Combining N-representability conditions on a budget: 8 electrons in 7 orbitals of the anion [CH-]=N

The anion CH₂N⁻ (SMILES [CH-]=N). Bond lengths in Å: C–N 1.28; C–H3 1.24; N–H4 1.06. We keep 8 electrons in 7 localized RHF/6-31G orbitals, and freeze the other 8. Filled in the mean field: 1 = σ(N–H4), 2 = σ(C–H3), 3 = π(C–N), 4 = sp(C). Empty: 5 = π*(C–N), 6 = σ*(C–H3), 7 = σ*(N–H4).

H = Σ h_pq E_pq + ½ Σ (pq|rs)(E_pq E_rs − δ_qr E_ps), where E_pq = a_p†a_q + b_p†b_q, and a and b annihilate up and down electrons. Our bounds are for this finite model, defined by these rounded integrals, with h_pq = h_qp, (pq|rs) = (qp|rs) = (rs|pq) and all others zero. Repulsion integrals under 12 were replaced by their mean field. All energies are in millihartree.
h11 = −3087, h22 = −2837, h33 = −2867, h44 = −2740, h55 = −2693, h66 = −2355, h77 = −2193, h12 = −70, h14 = 95, h16 = −27, h17 = −369, h24 = −180, h26 = −381, h27 = −14, h35 = −17, h46 = −68, h47 = −27, h67 = −28
(11|11) = 708, (11|22) = 259, (11|33) = 449, (11|44) = 248, (11|55) = 385, (11|66) = 279, (11|77) = 655, (22|22) = 611, (22|33) = 316, (22|44) = 392, (22|55) = 392, (22|66) = 571, (22|77) = 253, (33|33) = 509, (33|44) = 357, (33|55) = 478, (33|66) = 357, (33|77) = 444, (44|44) = 637, (44|55) = 473, (44|66) = 459, (44|77) = 254, (55|55) = 537, (55|66) = 448, (55|77) = 386, (66|66) = 595, (66|77) = 277, (77|77) = 653
(13|13) = 27, (15|15) = 16, (17|17) = 174, (24|24) = 20, (25|25) = 20, (26|26) = 150, (34|34) = 20, (35|35) = 138, (37|37) = 16, (45|45) = 57, (46|46) = 40, (47|47) = 12, (56|56) = 22, (57|57) = 13
(11|16) = −37, (11|17) = 37, (11|26) = 33, (11|27) = 17, (11|35) = −125, (11|47) = −40, (11|67) = −17, (22|16) = 15, (22|17) = 22, (22|24) = 30, (22|26) = −24, (22|27) = −19, (22|35) = 75, (22|46) = 48, (22|47) = 18, (33|14) = −18, (33|17) = 110, (33|26) = 70, (33|35) = −73, (33|67) = −18, (44|12) = 13, (44|16) = 17, (44|17) = 42, (44|24) = 17, (44|26) = 112, (44|35) = 107, (44|46) = −13, (44|47) = 52, (55|14) = −14, (55|17) = 93, (55|24) = 17, (55|26) = 105, (55|35) = 20, (55|47) = 16, (55|67) = −17, (66|16) = 17, (66|17) = 40, (66|24) = 24, (66|26) = 29, (66|27) = −15, (66|35) = 82, (66|46) = 31, (66|47) = 25, (77|16) = −33, (77|17) = 36, (77|26) = 35, (77|27) = 18, (77|35) = −124, (77|47) = −38, (77|67) = −18
(13|15) = −20, (13|37) = 17, (13|57) = −15, (14|17) = −19, (15|37) = −14, (15|57) = 13, (16|35) = 17, (17|26) = 17, (17|35) = −52, (17|67) = −18, (23|25) = 12, (24|26) = 14, (24|35) = 13, (24|46) = 24, (25|45) = 19, (25|56) = 18, (26|35) = 30, (34|45) = 32, (35|47) = 25, (37|57) = −13, (45|56) = 15

What is the best lower bound on the energy E of the lowest singlet that we can find, if the conditions that we add to P, Q and G may cost 3000 in all? The variational 2-RDM (two-electron reduced density matrix) lower bound, or bootstrap, is a semidefinite program. Its unknowns are the one- and two-body moments (expectation values), and it minimizes ⟨H⟩ under conditions that the true state meets. The moments that it finds, the minimizer, need not be those of any state. They can be taken real, and averaged over spin rotations and the changes of orbitals' signs that leave H unchanged. We start with the sum rules ⟨N⟩ = 8, ⟨E_pq N⟩ = 8⟨E_pq⟩ and ⟨S²⟩ = 0, and with ⟨O†O⟩ ≥ 0 for every O that removes two electrons (the P condition), adds two (Q) or moves one (G).

For orbital 1, say, n1 = E11, m1 = 2 − n1, S1 is its spin, and z1, s1 and d1 project on zero, single and double occupation. A configuration lists the number of electrons in each orbital. The upper bound comes from a truncated configuration-interaction (CI) trial state, here CISD (up to two electrons moved from 2222000), at −12715.542. Its main configurations, with their weights rounded down, are 2222000 94.6%, 2202200 2.2%, 2022020 0.97%, 0222002 0.87%, 2220200 0.32%, 1212101 0.26%. We build several such states with the help of full CI, which is affordable here, and pick one with a small error. Full CI also guides the search, by showing how much is left to gain. Numbers are computed in floating point unless they are called proved. Proved bounds are rounded outwards. Unproved energies and gains can be off by 1 in their last digit, as we round them so that they add up. Working uses the printed numbers, an expectation value given without working uses the unrounded moments, and a 0 may be a small number rounded.

P, Q and G give −12727.025, which leaves a gap of 11.483. We show a few of the moments, rounded, in units of 10⁻⁴. We mostly pick ones that differ a lot from the trial state's, or that a test below depends on.
moment | meaning | trial state | minimizer
d7 | σ*(N–H4) doubly occupied | 89 | 125
m1n7 | holes in σ(N–H4) times electrons in σ*(N–H4) | 383 | 512
m2n5 | holes in σ(C–H3) times electrons in π*(C–N) | 20 | 334
m3n7 | holes in π(C–N) times electrons in σ*(N–H4) | 44 | 287
n5n7 | electrons in π*(C–N) times electrons in σ*(N–H4) | 41 | 397
S3·S7 | spin correlation of π(C–N) and σ*(N–H4) | 6 | 40
E71² | a pair from σ(N–H4) to σ*(N–H4) | −1822 | −2094
Against the trial state, the minimizer changes the terms of H that move no electrons by +19.32. Among the others, it saves most on moving a pair from σ(N–H4) to σ*(N–H4) (−4.73), then a pair from σ(C–H3) to σ*(C–H3) (−3.86), then a pair from π(C–N) to π*(C–N) (−3.58).
With K = n5 + n6 + n7 electrons excited, ⟨K(K − 1)⟩/⟨K⟩ would be 1 for double excitations alone. It is 0.98 in the trial state and 2.07 in the minimizer, whose excitations come in larger bunches.

Erdahl's T1 condition is ⟨O†O + OO†⟩ ≥ 0 for any sum O of products of three annihilators. The three-body terms cancel. T2 is like T1, but for products of a creator followed by two annihilators. The negative eigenvalues of the whole T1 matrix, over spin orbitals, add up to −2127 in those units, with most weight on products of the orbitals 137 (16%), 256 (10%), 246 (7%) and 126 (6%). Those of T2 add up to −11864, led by 5†17 (3%), 3†26 (3%), 5†37 (3%) and 1†47 (2%).

To find the numbered tests, we scan thousands of simple inequalities at the minimizer, and pick a few that it breaks, favouring short ones with a large estimated gain.

(1) An odd number of electrons in σ(N–H4), π(C–N) and σ*(N–H4) leaves a net spin. With Y = m1 + m3 − n7 − 1 and T = S1 + S3 − S7, Y + 2Tz is odd, so its square is at least 1, and averaging over rotations gives 3Y² + 4T² ≥ 3.
⟨Y²⟩ = ⟨1 − m1 − m3 + 3 n7 + 2 z1 + 2 z3 + 2 d7 + 2 m1m3 − 2 m1n7 − 2 m3n7⟩ = 10000 − 268 − 678 + 3(311) + 2(117) + 2(280) + 2(125) + 2(121) − 2(512) − 2(287) = 9675
⟨T²⟩ = ⟨¾ s1 + ¾ s3 + ¾ s7 + 2 S1·S3 − 2 S1·S7 − 2 S3·S7⟩ = ¾(33) + ¾(117) + ¾(61) + 2(−26) − 2(−14) − 2(40) ≈ 54
⟨3Y² + 4T² − 3⟩ = 3(9675) + 4(54) − 30000 = −759, which is impossible. The trial state gives 265.

(2) The spin of π(C–N) can couple to σ*(N–H4) only while that holds one electron, and S3·S7 is −¾ in a singlet and ¼ in a triplet. So S3·S7 ≤ ¼ s7.
⟨¼ s7 − S3·S7⟩ = ¼(61) − 40 = −24.75, which is impossible. The trial state gives 5.5.

(3) An odd number of electrons in σ(N–H4), π(C–N) and σ*(N–H4) leaves a net spin. With Y = m1 + m3 − n7 − 1 and T = S1 − S3 + S7, Y + 2Tz is odd, so 3Y² + 4T² ≥ 3.
⟨Y²⟩ = ⟨1 − m1 − m3 + 3 n7 + 2 z1 + 2 z3 + 2 d7 + 2 m1m3 − 2 m1n7 − 2 m3n7⟩ = 10000 − 268 − 678 + 3(311) + 2(117) + 2(280) + 2(125) + 2(121) − 2(512) − 2(287) = 9675
⟨T²⟩ = ⟨¾ s1 + ¾ s3 + ¾ s7 − 2 S1·S3 + 2 S1·S7 − 2 S3·S7⟩ = ¾(33) + ¾(117) + ¾(61) − 2(−26) + 2(−14) − 2(40) ≈ 102
⟨3Y² + 4T² − 3⟩ = 3(9675) + 4(102) − 30000 = −567, which is impossible. The trial state gives 294.

(4) W = 3 S5·S7 − 5 S3·S7 vanishes unless σ*(N–H4) has an unpaired electron. If only orbital 5 has one too, W ≥ −9/4, and if only 3 has, W ≥ −5/4. If both have, W is −½ in the quartet and −3 or 4 in the doublets. So W ≥ −3 s7.
⟨3 s7 + 3 S5·S7 − 5 S3·S7⟩ = 3(61) + 3(−53) − 5(40) = −176, which is impossible. The trial state gives 65. Mixing in 176/241 ≈ 73% of the trial state would repair it, so alone it can close at most that much of the gap.

Braces limit O to some orbitals. Three sets in braces give the orbitals for each of O's three factors. Doublet or quartet limits O to that spin. We can ask that a few orbitals have a positive reduced density matrix, with only the electron numbers and spins that the other orbitals can complete. Its higher moments are new unknowns, shared with any other condition on those orbitals.
A condition's cost is its number of Lagrange multipliers: one for an equation or inequality, and r(r + 1)/2 for each spin block with r rows, which makes 3724 for P, Q and G. Its least eigenvalue is that of its matrix at the current minimizer, in the moments' units, with a row for each distinct product of operators. Its gain is the rise in the bound when we add it and solve again. A density matrix has a row for each allowed state. Higher moments are chosen to make the least eigenvalue as large as possible, even where kept conditions share them.
These are the candidates, each tried on its own. Some come from the tests. The others are of types drawn at random, with any orbitals picked from many choices for a large estimated gain, at this minimizer or at the one with another candidate added.
condition | cost | least eigenvalue | gain
(a) (4) alone | 1 | – | 0.150
(b) (2) for every choice of orbitals | 42 | – | 0.204
(c) density matrices of {2,3,4}, {2,4,5}, {2,4,6} and {2,5,6} | 420 | −3.0 | 1.770
(d) T1 on {2,3,4,5,6} | 875 | −48 | 1.746
(e) T1 on {1,7}{1,4,6}{2,3,5,7} | 1014 | −79 | 2.719
(f) T2 on {1,3,4,5,7}†{7}{1,3,4,6} | 1030 | −53 | 1.399
(g) quartet T2 on {1,3,5,6,7} | 1275 | −57 | 1.979
(h) doublet T1 on {1,7}{2,5,6,7}{1,3,4,5,7} | 1485 | −77 | 2.641

Do the gains add? We try some pairs.
conditions | cost | sum of their gains | gain together
(a) and (b) | 43 | 0.354 | 0.204
(a) and (f) | 1031 | 1.549 | 1.399
(a) and (h) | 1486 | 2.791 | 2.641
(b) and (d) | 917 | 1.950 | 1.854
(c) and (d) | 1295 | 3.516 | 2.299
(c) and (f) | 1450 | 3.169 | 2.968
(c) and (g) | 1695 | 3.749 | 3.966
(d) and (e) | 1889 | 4.465 | 4.528
(d) and (g) | 2150 | 3.725 | 3.718
(e) and (g) | 2289 | 4.698 | 3.264
(f) and (g) | 2305 | 3.378 | 2.427
(f) and (h) | 2515 | 4.040 | 2.782
Of these pairs, (e) and (g) overlap most, by 1.434. (c) and (g) help each other most, by 0.217.

These are all the combinations that fit the budget and leave no room for another candidate.
conditions | cost | sum of their gains | gain together
(a), (b), (c), (d) and (e) | 2352 | 6.589 | 4.893
(a), (b), (c), (d) and (f) | 2368 | 5.269 | 3.488
(a), (b), (c), (d) and (g) | 2613 | 5.849 | 4.296
(a), (b), (c), (d) and (h) | 2823 | 6.511 | 4.781
(a), (b), (c), (e) and (f) | 2507 | 6.242 | 4.424
(a), (b), (c), (e) and (g) | 2752 | 6.822 | 5.073
(a), (b), (c), (e) and (h) | 2962 | 7.484 | 4.761
(a), (b), (c), (f) and (g) | 2768 | 5.502 | 4.177
(a), (b), (c), (f) and (h) | 2978 | 6.164 | 4.415
(a), (b), (d), (e) and (f) | 2962 | 6.218 | 4.697
(a), (b), (g) and (h) | 2803 | 4.974 | 3.070
We keep (a), (b), (c), (e) and (g). Adding up the separate gains would have chosen (a), (b), (c), (e) and (h), and lost 0.312.

The gap is now 6.410. What is still wrong with the minimizer?
moment | meaning | trial state | minimizer
m1n6 | holes in σ(N–H4) times electrons in σ*(C–H3) | 6 | 186
m2n7 | holes in σ(C–H3) times electrons in σ*(N–H4) | 5 | 160
n6n7 | electrons in σ*(C–H3) times electrons in σ*(N–H4) | 4 | 205
E62² | a pair from σ(C–H3) to σ*(C–H3) | −1926 | −2117
E71² | a pair from σ(N–H4) to σ*(N–H4) | −1822 | −1988
Against the trial state, the minimizer changes the terms of H that move no electrons by +15.11. Among the others, it saves most on moving a pair from σ(N–H4) to σ*(N–H4) (−2.88), then a pair from σ(C–H3) to σ*(C–H3) (−2.87), then a pair from π(C–N) to π*(C–N) (−2.73).
⟨K(K − 1)⟩/⟨K⟩ is 1.66, against 0.98 in the trial state.

The negative eigenvalues of T1 add up to −593, led by 246 (9%), 345 (9%), 355 (7%) and 126 (6%). Those of T2 add up to −3811, led by 4†35 (2%), 5†35 (2%), 4†17 (2%) and 3†35 (2%).

T2′ extends T2 by letting each of its two squares add its own single annihilators, on any of the same orbitals, to O.
Leaving out each addition in turn would lose 0.000, 0.000, 1.809, 1.107 and 0.818. So (2) for every choice of orbitals, for one, could now be dropped. For comparison, P, Q and G would leave 5.145 with all of T1 at a cost of 6958, or 2.759 with all of T2′ at a cost of 74781.

For the conditions that we kept, the Lagrange multipliers write H as a constant plus terms with nonnegative expectation values (a sum-of-squares certificate, too long to print). Rounding them and the trial state, checking in exact arithmetic and rounding the result outwards proves −12721.953 ≤ E ≤ −12715.542.
Evaluating the certificate in the trial state shows where the remaining gap is, rounded so as to add up: 0.201 in P, 1.373 in Q, 3.549 in G, 0.482 in the density matrices of {2,3,4}, {2,4,5}, {2,4,6} and {2,5,6}, 0.519 in T1 on {1,7}{1,4,6}{2,3,5,7} and 0.286 in quartet T2 on {1,3,5,6,7}. The other conditions have under 0.001 each. Full CI gives −12718.103, so 2.561 of the gap is the trial state's own error.